Frustrating spins 1/2 on an 11-site fragment of the face-centred cubic lattice

All 11 sites have spin s = 1/2. H = Σ J Sᵢ·Sⱼ over 20 bonds:
J = 1 on 1–2, 2–5, 2–6, 3–4, 3–7, 3–8, 5–9, 6–9, 7–11, 8–11, 9–10, 10–11
J = x on 5–6, 5–7, 5–10, 6–8, 6–10, 7–8, 7–10, 8–10
As x rises from 0, bound the first point x* at which the ground state's total spin changes.

Bounds are rounded outwards (lower ones down, upper ones up), and the intercepts and slopes of the states' lines are rounded up. Percentages come from the printed bounds.

Write H = A + xB. For x ≤ 0, Lieb–Mattis applies to the sublattices {1,4…8,10} and {2,3,9,11}, of spins 7×1/2 = 7/2 and 4×1/2 = 2, so S = 3/2. Let E be the lowest energy with S = 3/2, and F that of the other 5 sectors. Certified diagonalization (<0.1 s) gives, at x = 0:
S | multiplets | energy ≥ | slope ⟨B⟩ ≤
1/2 | 132 | −4.723 | 0.916
3/2 | 165 | −4.849 | 1.541
5/2 | 110 | −3.467 | 1.622
7/2 | 44 | −1.755 | 1.650
9/2 | 10 | 0.554 | 1.997
The one sector left out has energy ≥ 2.999.

Split B into solvable pieces, with S(…) summing spins:
  0.5 S(5,8)·S(6,7) ≥ −0.5×1×(1 + 1) = −1
  0.25 S(5,6,10)² ≥ 0.25×(1/2)×(3/2) = 0.1875; likewise S(7,8,10)²
  0.25 S(5,7,10)² ≥ 0.25×(1/2)×(3/2) = 0.1875; likewise S(6,8,10)²
Pairs in several pieces get their full J: 2×0.5 = 1 on 5–6, 5–7, 5–10 (and pairs equivalent by symmetry). Subtract the squares' s(s+1) terms, 3×0.75 = 2.25. So B ≥ −1 + 2×0.1875 + 2×0.1875 − 2.25 = −2.5. By Weyl, F ≥ −4.723 − 2.5x while E's state at x = 0 gives E ≤ −4.848 + 1.541x, so x* ≥ 0.125/4.041 ≥ 0.0309.

E and F are concave, so they lie above their chords and below their states' lines ⟨A⟩ + x⟨B⟩. The spin holds while one of E's lines is under F's chords, and has changed once one of F's lines is under E's chords. A coarse scan first finds the spin changed at x = 0.5, so start there.
x = 0.5: E ≥ −4.2 with line −4.665 + 0.931x, and F ≥ −4.478 (S = 1/2) with line −4.212 − 0.53x.
  −4.848 + 1.541x minus F's chord is −0.125 at 0 and 0.4005 at 0.5, so x* ≥ 0.5×0.125/0.5255 ≥ 0.11.
  S = 1/2's line from x = 0, −4.722 + 0.916x, minus E's chord is 0.127 at 0 and −0.064 at 0.5, so x* ≤ 0.5×0.127/0.191 ≤ 0.34.
x = 0.2: E ≥ −4.556 with line −4.831 + 1.381x, and F ≥ −4.574 (S = 1/2) with line −4.688 + 0.576x.
  −4.831 + 1.381x minus F's chord is −0.108 at 0 and 0.0192 at 0.2, so x* ≥ 0.2×0.108/0.1272 ≥ 0.169.
  −4.688 + 0.576x minus E's chord is 0.161 at 0 and −0.0168 at 0.2, so x* ≤ 0.2×0.161/0.1778 ≤ 0.182.
x = 0.175: E ≥ −4.5904 with line −4.8361 + 1.4048x, and F ≥ −4.5883 (S = 1/2) with line −4.6965 + 0.6187x.
  [0, 0.175] is safe: at worst, at 0.175, −4.590 < −4.589.
  −4.8361 + 1.4048x minus F's chord is −0.00196 at 0.175 and 0.01886 at 0.2, so x* ≥ 0.175 + 0.025×0.00196/0.02082 ≥ 0.1773.
  −4.6965 + 0.6187x minus E's chord is 0.0021725 at 0.175 and −0.01676 at 0.2, so x* ≤ 0.175 + 0.025×0.0021725/0.0189325 ≤ 0.1779.

So 0.1773 ≤ x* ≤ 0.1779. The width is 0.34% of the lower end, and Weyl's bound reached 17% of that end. To first order in x, S = 1/2 would cross at (−4.723 + 4.849)/(1.541 − 0.916) ≈ 0.202. Classical spins start to cant near 0.111. Further diagonalization finds a ground state with S = 1/2 at x = 0.179, 0.5, 1, 1.5, 2, 3, 5 and 10.